Is there a bond in the 4fπ state of an electron and the charges 1 and 0.8?

An electron in ℝ³ has H = −½Δ − 1/r_A − 0.8/r_B in atomic units, with A and B fixed R apart. In ξ = (r_A+r_B)/R and η = (r_B−r_A)/R, the level that becomes 4f in the united atom, 4fπ, has axial angular momentum m = 1, no node in ξ and 2 nodes in η. With its energy E(R), does W = E + 0.8/R have a well, or dip under its limit at infinite R?

Bounds are rounded outwards (lower ones down, upper ones up), with the well's depth rounded down and distances after "good to" up. The percentage comes from the printed numbers.

2pπ, 3dπ and 4fπ never cross, so at large R they end at −1/8 (n = 2 on A), −2/25 (n = 2 on B) and −1/18 (n = 3 on A), 4fπ with parabolic numbers n₁ = 0, n₂ = 1. There W ≈ −1/18 − 18/(5R²) + 36/(5R³) (uncertified), which attracts at long range through the n = 3 state's dipole in the field of charge 0.8.

With E = −2p²/R², 2r_Ar_B(H−E) is the sum of X = −∂(ξ²−1)∂ + 1/(ξ²−1) + p²(ξ²−1) − 1.8Rξ on ξ > 1 and Y = −∂(1−η²)∂ + 1/(1−η²) + p²(1−η²) − 0.2Rη on |η| < 1. X's lowest eigenvalue α and Y's third β grow with p and cancel at the level, so 4fπ lies above a trial energy exactly when α + β > 0 there. On Laguerre and Legendre series, X and Y are diagonal plus a sum of squares. Dropping the squares beyond a cut gives exact floors under α and β, and zeroing the coefficients beyond it gives ceilings.
An uncertified scan of the curve suggests three distances, and their energies the trial value W = −0.063, where p² = 0.4R + 0.0315R²:
R = 15, p² ≈ 13.088: α ≥ −18.7 and β ≥ 19.4, so α + β ≥ 0.7.
R = 20, p² ≈ 20.600: α ≤ −24.47 and β ≤ 24.26, so α + β ≤ −0.21.
R = 25, p² ≈ 29.688: α ≥ −30.2 and β ≥ 30.3, so α + β ≥ 0.1.
So W is under −0.063 at 20 but above it at 15 and 25, and has a minimum between. Shorter cuts at N Laguerre and L Legendre terms show how many that takes:
N | L | W(15) ≥ | W(20) ≤ | W(25) ≥ | well? | time
2 | 4 | −0.0827 | −0.0593 | −0.0972 | undecided | 10 ms
2 | 6 | −0.0604 | −0.0635 | −0.0705 | undecided | 10 ms
2 | 8 | −0.0593 | −0.0637 | −0.0630 | yes | 20 ms
3 | 10 | −0.0588 | −0.0638 | −0.0626 | yes | 20 ms

Closer triples narrow it. W(20) is at least 0.00022 under W(19) and 8.8×10⁻⁶ under W(21). W(20.4) is at least 5.9×10⁻⁶ under W(20.2) and 2.2×10⁻⁶ under W(20.6). W(20.44) is at least 5.3×10⁻⁸ under W(20.42) and 2.6×10⁻⁸ under W(20.46). So a minimum lies within 0.02 of 20.44, where W ≤ −0.06383.

Here are more enclosures along 4fπ. The kinetic energy T, and W's slope, which the virial theorem gives as −(W+T)/R from unrounded values, are uncertified.
R | E | W + 1/18 | T | slope
12 | [−0.1144, −0.1143] | [0.0078, 0.0080] | 0.112 | −0.0054
16 | [−0.11077, −0.11076] | [−0.00522, −0.00520] | 0.0875 | −0.0017
20 | [−0.10381, −0.10380] | [−0.00826, −0.00824] | 0.0657 | −9.5×10⁻⁵
26 | [−0.09283, −0.09282] | [−0.00651, −0.00649] | 0.0501 | 0.00046
33 | [−0.08358, −0.08357] | [−0.00379, −0.00377] | 0.0499 | 0.00028
51 | [−0.07265, −0.07264] | [−0.00141, −0.00139] | 0.0540 | 5.8×10⁻⁵
80 | [−0.06612, −0.06611] | [−0.00057, −0.00055] | 0.0550 | 1.4×10⁻⁵

To cover the gaps between these points, note that the product RE falls as R grows, with slope −T. So a floor under E at R keeps W ≥ −0.07 inwards as far as (RE + 0.8)/(−0.07):
E(80) ≥ −0.0662 gives RW ≥ −4.496, good to 65.
E(65) ≥ −0.0688 gives RW ≥ −3.672, good to 53.
E(53) ≥ −0.072 gives RW ≥ −3.016, good to 43.1.
E(43.1) ≥ −0.0762 gives RW ≥ −2.48422, good to 35.5.
E(35.5) ≥ −0.0813 gives RW ≥ −2.08615, good to 29.9.
E(29.9) ≥ −0.0872 gives RW ≥ −1.80728, good to 25.9.
E(25.9) ≥ −0.093 gives RW ≥ −1.6087, good to 23.
E(23) ≥ −0.0982 gives RW ≥ −1.4586, good to 20.9.
E(20.9) ≥ −0.1021 gives RW ≥ −1.33389, good to 19.1.
E(19.1) ≥ −0.1056 gives RW ≥ −1.21696, good to 17.4.
E(17.4) ≥ −0.1086 gives RW ≥ −1.08964, good to 15.6.
E(15.6) ≥ −0.1114 gives RW ≥ −0.93784, good to 13.4.
E(13.4) ≥ −0.114 gives RW ≥ −0.7276, good to 10.4.
E(10.4) ≥ −0.115 gives RW ≥ −0.396, good to 5.7.
E(5.7) ≥ −0.108 gives RW ≥ 0.1844, good to 0.
That is 15 steps. W ≥ −0.065 takes 35 steps (0.5 s). W ≥ −0.06405 takes 75 steps (0.8 s).

So the least W for R ≤ 80 is in [−0.06405, −0.06383], a gap of 2.7% of the depth 0.00827 that comes next. 4fπ is bound by at least 0.00827 hartree (0.22 eV) against −1/18. Multiplying both charges by t, at R/t, multiplies E by t² and the repulsion by t³, so it stays bound for t < 1 + 0.00827×20.44/0.8, which is at least 1.21.